A self-gravitating Bose mixture of 2 + 2 particles with masses 1 and 3

In the 3D continuum (ħ = 1), 2 bosons A of mass 1 and 2 bosons B of mass 3 attract through −g/r, with g = 1 for AA, 9 for BB and 3 for AB. Bound the lowest energy E at zero total momentum.

Final and intermediate bounds are rounded outwards (lower ones down, upper ones up). Gaps come from the printed bounds.

1. Sharing the kinetic energy. Give like pairs k = (pᵢ − pⱼ)/2, and unlike ones, with i in A, k = xpᵢ − ypⱼ, where x + y = 1. Each k is conjugate to its pair's separation, so if the kinetic energy is Σ ak², H is a sum of hydrogen atoms, each at least −g²/(4a). Let S and S′ be each species' sum of p², and ±Q its total momentum. Then Σ k² is (2S − Q²)/4 over AA, (2S′ − Q²)/4 over BB, and 2x²S + 2y²S′ + 2xyQ² over AB. Matching the kinetic energy fixes the three a. The best x below comes from a scan.
x = 3/4: (1/4)(2S − Q²)/4 + (1/4)(2S′ − Q²)/4 + (1/3)(9S/8 + S′/8 + 3Q²/8) = S/2 + S′/6,
so E ≥ −(1²/(1/4) + 9²/(1/4) + 4·3²/(1/3))/4 = −109.
x = 5/6: (2/27)(2S − Q²)/4 + (8/27)(2S′ − Q²)/4 + (1/3)(25S/18 + S′/18 + 5Q²/18) = S/2 + S′/6,
so E ≥ −(1²/(2/27) + 9²/(8/27) + 4·3²/(1/3))/4 = −3159/32 ≥ −98.8.

2. Local energy. For ψ > 0, E is at least the least Hψ/ψ (Barta). Take a product of e^(−cr) over pairs, with c = μg and μ the reduced mass. Every 1/r cancels, each pair leaves −c²/(2μ), and each angle leaves −w cos θ, with w the product of the corner's two c over its mass. Maximize each triangle's three angles together. With unit vectors eᵢ along the opposite sides, taken round the triangle, Σ wᵢ cos θᵢ = w₁w₂w₃(Σ 1/wᵢ² − |Σ eᵢ/wᵢ|²)/2. Drop the square, unless one 1/w outweighs the other two: then the maximum is on a line, the two larger w less the smallest. Here c = 1/2 for AA, 27/2 for BB and 9/4 for AB, and the pairs leave −1/4 − 243/4 − 4·(27/8) = −149/2.
Two triangles AAB: w = 9/8, 9/8, 27/16 give at most ((27/16)·(9/8)/(9/8) + (27/16)·(9/8)/(9/8) + (9/8)·(9/8)/(27/16))/2 ≤ 2.063
Two triangles ABB: w = 81/16, 81/8, 81/8 give at most 81/8 + 81/8 − 81/16 ≤ 15.19
So E ≥ −149/2 − 2·2.063 − 2·15.19 ≥ −109.1.

3. Product states. Any state bounds E from above, by −V²/(4T) after the best dilation, where V is its attraction and T its kinetic energy less the centre of mass's. N particles of mass m add N(1/m − 1/8)⟨p²⟩/2 to T. Clouds from e^(−ar) and e^(−br) have ⟨1/r₁₂⟩ = ab(a² + 3ab + b²)/(a + b)³, which is 5a/8 at a = b. For e^(−ar²/2) and e^(−br²/2) it's 2√(ab/(π(a + b))). T is 7/8 of an A's ⟨p²⟩ plus 5/24 of a B's.
With A in e^(−6r) and B in e^(−17r), T = (7/8)·36 + (5/24)·289 = 2201/24 and V = 5·6/8 + 9·5·17/8 + 12·6·17·(6² + 3·6·17 + 17²)/23³ ≥ 162.85. So E ≤ −162.85²/(4·(2201/24)) ≤ −72.2.
With A in e^(−r²/2) and B in e^(−7r²/2), T = 1.5·(7/8 + (5/24)·7) = 7/2 and V = (2/√π)(√(1/2) + 9·√(7/2) + 12·√(7/8)) ≥ 32.462. So E ≤ −32.462²/(4·(7/2)) ≤ −75.2.

Result: −98.8 ≤ E ≤ −75.2. Relative to the trial state's total binding, 75.2, the gaps are 44.9% (shared kinetic energy at x = 3/4), 31.4% (shared kinetic energy at x = 5/6) and 45.1% (local energy). Alone, each species' energy is at least −N²(N − 1)mg²/16 (Hall–Post), or −1/4 − 243/4 in all, so mixing gains at least 14.2.

Second case. 2 bosons A of mass 1 and 2 bosons B of mass 3 attract through −g/r, with g = 1 for AA, 1 for BB and 1 for AB.

1. Sharing the kinetic energy.
x = 3/4: (1/4)(2S − Q²)/4 + (1/4)(2S′ − Q²)/4 + (1/3)(9S/8 + S′/8 + 3Q²/8) = S/2 + S′/6,
so E ≥ −(1²/(1/4) + 1²/(1/4) + 4·1²/(1/3))/4 = −5.
x = 0.7: (26/75)(2S − Q²)/4 + (16/75)(2S′ − Q²)/4 + (1/3)(0.98S + 0.18S′ + 0.42Q²) = S/2 + S′/6,
so E ≥ −(1²/(26/75) + 1²/(16/75) + 4·1²/(1/3))/4 = −4071/832 ≥ −4.894.

2. Local energy. Here c = 1/2 for AA, 3/2 for BB and 3/4 for AB, and the pairs leave −1/4 − 3/4 − 4·(3/8) = −5/2.
Two triangles AAB: w = 3/8, 3/8, 3/16 give at most 3/8 + 3/8 − 3/16 = 0.5625
Two triangles ABB: w = 9/16, 3/8, 3/8 give at most ((9/16)·(3/8)/(3/8) + (9/16)·(3/8)/(3/8) + (3/8)·(3/8)/(9/16))/2 = 0.6875
So E ≥ −5/2 − 2·0.5625 − 2·0.6875 = −5.

3. Product states. T is 7/8 of an A's ⟨p²⟩ plus 5/24 of a B's.
With A in e^(−4r) and B in e^(−7r), T = (7/8)·16 + (5/24)·49 = 581/24 and V = 5·4/8 + 5·7/8 + 4·4·7·(4² + 3·4·7 + 7²)/11³ ≥ 19.412. So E ≤ −19.412²/(4·(581/24)) ≤ −3.891.
With A in e^(−3r²/2) and B in e^(−4r²), T = 1.5·((7/8)·3 + (5/24)·8) = 103/16 and V = (2/√π)(√(3/2) + √4 + 4·√(24/11)) ≥ 10.305. So E ≤ −10.305²/(4·(103/16)) ≤ −4.124.

Result: −4.894 ≤ E ≤ −4.124. Relative to the trial state's total binding, 4.124, the gaps are 21.2% (shared kinetic energy at x = 3/4), 18.7% (shared kinetic energy at x = 0.7) and 21.2% (local energy). Alone, each species' energy is at least −N²(N − 1)mg²/16 (Hall–Post), or −1/4 − 3/4 in all, so mixing gains at least 3.124.

Third case. 2 bosons A of mass 1 and 2 bosons B of mass 3 attract through −g/r, with g = 1 for AA, 1 for BB and 2 for AB.

1. Sharing the kinetic energy.
x = 3/4: (1/4)(2S − Q²)/4 + (1/4)(2S′ − Q²)/4 + (1/3)(9S/8 + S′/8 + 3Q²/8) = S/2 + S′/6,
so E ≥ −(1²/(1/4) + 1²/(1/4) + 4·2²/(1/3))/4 = −14.
x = 0.7: (26/75)(2S − Q²)/4 + (16/75)(2S′ − Q²)/4 + (1/3)(0.98S + 0.18S′ + 0.42Q²) = S/2 + S′/6,
so E ≥ −(1²/(26/75) + 1²/(16/75) + 4·2²/(1/3))/4 = −11559/832 ≥ −13.90.

2. Local energy. Here c = 1/2 for AA, 3/2 for BB and 3/2 for AB, and the pairs leave −1/4 − 3/4 − 4·(3/2) = −7.
Two triangles AAB: w = 3/4, 3/4, 3/4 give at most 3·(3/4)/2 = 1.125
Two triangles ABB: w = 9/4, 3/4, 3/4 give at most ((9/4)·(3/4)/(3/4) + (9/4)·(3/4)/(3/4) + (3/4)·(3/4)/(9/4))/2 = 2.375
So E ≥ −7 − 2·1.125 − 2·2.375 = −14.

3. Product states. T is 7/8 of an A's ⟨p²⟩ plus 5/24 of a B's.
With A in e^(−3r) and B in e^(−5r), T = (7/8)·9 + (5/24)·25 = 157/12 and V = 5·3/8 + 5·5/8 + 8·3·5·(3² + 3·3·5 + 5²)/8³ ≥ 23.515. So E ≤ −23.515²/(4·(157/12)) ≤ −10.56.
With A in e^(−3r²/2) and B in e^(−7r²/2), T = 1.5·((7/8)·3 + (5/24)·7) = 49/8 and V = (2/√π)(√(3/2) + √(7/2) + 8·√2.1) ≥ 16.574. So E ≤ −16.574²/(4·(49/8)) ≤ −11.21.

Result: −13.90 ≤ E ≤ −11.21. Relative to the trial state's total binding, 11.21, the gaps are 24.9% (shared kinetic energy at x = 3/4), 24.0% (shared kinetic energy at x = 0.7) and 24.9% (local energy). Alone, each species' energy is at least −N²(N − 1)mg²/16 (Hall–Post), or −1/4 − 3/4 in all, so mixing gains at least 10.21.